Slowest relaxation of a stirred mixture of 4 species

N particles react by
2A ⇌ A + B, k = 9 forward, 3 back
2A ⇌ 2B, k = 18 forward, 2 back
A + C ⇌ B + C, k = 9 forward, 3 back
A + D ⇌ 2C, k = 12 forward, 3 back
B + D ⇌ 2C, k = 8 forward, 6 back
at rates k·nn′/N, or k·n(n − 1)/N for like reactants. Bound the master equation's least nonzero decay rate Δ, over all compositions, as N → ∞.

All bounds are rounded outwards (lower ones down, upper ones up).

Write dp/dt = −Hp/N. Detailed balance holds at A:B:C:D = 1:3:2:1, so H is similar to a sum of positive terms hᵢⱼ, one for each pair of particles. It conserves n(C) + 2n(D). Two particles: H = [[54,−3,−4], [−18,3,0], [−36,0,4]] on AA,AB,BB; H = [[9,−3], [−9,3]] on AC,BC; H = [[12,0,−6], [0,8,−12], [−12,−8,18]] on AD,BD,CC; and H = 0 on any other pair. So a pair term has norm at most 57.671.

Upper bounds. The fractions obey a′ = −45a² + 3ab − 9ac − 12ad + 4b² + 3bc + 3c², b′ = 45a² − 3ab + 9ac − 4b² − 3bc − 8bd + 6c², c′ = 24ad + 16bd − 18c², d′ = −12ad − 8bd + 9c². Near an equilibrium, linear observables are eigenfunctions up to an error of order 1/√N, so each nonzero eigenvalue x of the linearized dynamics is at least Δ. Among the species present, its matrix is minus the Jacobian. For absent species it is instead minus the rate matrix of one such particle in that background, which counts as lost when a reaction leaves two of them. A search for equilibria with low x gave these examples. By composition A:B:C:D,
0:0:0:1 has [[12,0,0,0], [0,8,0,0], [0,0,0,0], [0,0,0,0]], x²(x − 8)(x − 12) = 0, so Δ ≤ 8.
1:3:0:0 has [[81,−27,0,0], [−81,27,0,0], [0,0,0,0], [0,0,0,36]]/4, x²(x − 9)(x − 27) = 0, so Δ ≤ 9.
36:108:12:1 has [[3036,−1008,−72,432], [−3024,1016,−144,864], [−24,−16,432,−2592], [12,8,−216,1296]]/157, x²(24649x² − 907460x + 7022112) = 0, so Δ ≤ 11.07.
1:3:2:1 has [[111,−33,−12,12], [−99,41,−24,24], [−24,−16,72,−72], [12,8,−36,36]]/7, x²(49x² − 1820x + 16692) = 0, so Δ ≤ (130 − 4√13)/7 ≤ 16.52.
1:3:4:4 has [[165,−39,−24,12], [−117,71,−48,24], [−96,−64,144,−72], [48,32,−72,36]]/12, x²(3x² − 104x + 894) = 0, so Δ ≤ (52 − √22)/3 ≤ 15.77.

Lower bounds. H² sums products of pair terms that coincide (≥ 0), share one particle (T) or are disjoint (R ≥ 0). If T + tR ≥ κH for n particles and some fixed t, averaging over the n-subsets of N particles gives T + tR(n − 3)/(N − 3) ≥ κH(N − 2)/(n − 2). For large N the left side is at most H², so Δ ≥ κ/(n − 2). For n = 3, κ is the least generalized eigenvalue away from the zero mode. On the classes of connected states on which H acts:
AAA,AAB,ABB,BBB: H = [[162,−6,−4,0], [−54,60,−6,−12], [−108,−18,10,0], [0,−36,0,12]], T = [[17658,−918,−420,72], [−8262,1224,66,−168], [−11340,198,354,0], [1944,−504,0,96]], 11κ³ − 1414κ² + 23307κ − 72000 = 0, κ = 4.056
AAC,ABC,BBC: H = [[72,−6,−4], [−36,15,−6], [−36,−9,10]], T = [[2214,−279,−60], [−1674,288,−6], [−540,−9,66]], 16κ² − 627κ + 3159 = 0, κ = 5.938
AAD,ABD,ACC,BBD,BCC: H = [[78,−3,−6,−4,0], [−18,23,−12,0,−6], [−24,−8,36,0,−6], [−36,0,0,20,−12], [0,−12,−18,−16,24]], T = [[2880,−132,−468,−160,102], [−792,312,−180,0,−30], [−1872,−120,936,192,−240], [−1440,0,432,256,−216], [1224,−60,−720,−288,384]], κ = 6.411
ACD,BCD,CCC: H = [[21,−3,−18], [−9,11,−36], [−12,−8,54]], T = [[360,36,−702], [108,240,−1242], [−468,−276,1944]], 17κ² − 804κ + 6876 = 0, κ = 11.21
ADD,BDD,CCD: H = [[24,0,−6], [0,16,−12], [−24,−16,18]], T = [[288,0,−72], [0,128,−96], [−288,−128,168]], (κ − 8)(κ − 12) = 0, κ = 8
So Δ ≥ 4.05.
For n = 4, t = 1, κ is the least generalized eigenvalue away from the zero mode. On the worst classes of connected states on which H acts:
AAAA,AAAB,AABB,ABBB,BBBB: H = [[324,−9,−4,0,0], [−108,171,−12,−12,0], [−216,−54,70,−9,−24], [0,−108,−18,21,0], [0,0,−36,0,24]], T + R = [[88128,−3726,−1236,144,96], [−44712,22626,−1632,−1500,288], [−66744,−7344,3912,126,−864], [15552,−13500,252,1230,0], [7776,1944,−1296,0,480]], κ = 11.29
AAAC,AABC,ABBC,BBBC: H = [[189,−9,−4,0], [−81,81,−12,−12], [−108,−36,25,−9], [0,−36,−9,21]], T + R = [[27216,−1908,−516,144], [−17172,4662,−498,−420], [−13932,−1494,1104,−90], [3888,−1260,−90,366]], κ = 15.01
AAAD,AABD,AACC,ABBD,ABCC,BBBD,BBCC: H = [[198,−6,−6,−4,0,0,0], [−54,92,−12,−6,−6,−12,0], [−36,−8,108,0,−9,0,−4], [−108,−18,0,38,−12,0,−6], [0,−24,−54,−16,45,0,−12], [0,−36,0,0,0,36,−12], [0,0,−36,−12,−18,−24,34]], T + R = [[30186,−1326,−1584,−676,138,72,48], [−11934,5736,−1440,−294,−462,−840,300], [−9504,−960,8568,384,−1014,192,−228], [−18252,−882,1728,1426,−468,0,−108], [4968,−1848,−6084,−624,2220,576,−564], [1944,−2520,864,0,432,1056,−528], [2592,1800,−2052,−216,−846,−1056,1080]], κ = 14.98
ADDD,BDDD,CCDD: H = [[36,0,−6], [0,24,−12], [−36,−24,18]], T + R = [[864,0,−144], [0,384,−192], [−864,−384,336]], (κ − 16)(κ − 24) = 0, κ = 16
So Δ ≥ 5.64.

Lower bounds on Δ as n grows. Knabe's version uses only the n-particle gap ε and the pair term's norm, and the other columns are κ/(n − 2):
n | largest matrix | gap ε of H ≥ | Knabe (ε − 57.671)/(n − 2) | t = 0 | t = 1 | t = 100 | seconds
3 | 5 | 8.952 | none | 4.05 | 4.05 | 4.05 | 0.04
4 | 7 | 17.11 | none | 4.27 | 5.64 | 8 | 0.07
5 | 9 | 27.96 | none | 4.45 | 7.20 | 8 | 0.09
7 | 15 | 56.63 | none | 4.71 | 8 | 8 | 0.1
10 | 26 | 81.76 | 3.01 | 4.95 | 8 | 8 | 0.2
15 | 51 | 122.5 | 4.98 | 5.18 | 8 | 8 | 0.6
25 | 126 | 203.2 | 6.32 | 5.36 | 8 | 8 | 9

So Δ = 8 exactly. A worst state (uncertified) at n = 25, t = 100 has mean composition ≈0:4:<1:96%, against 0:0:0:100% for the best equilibrium above.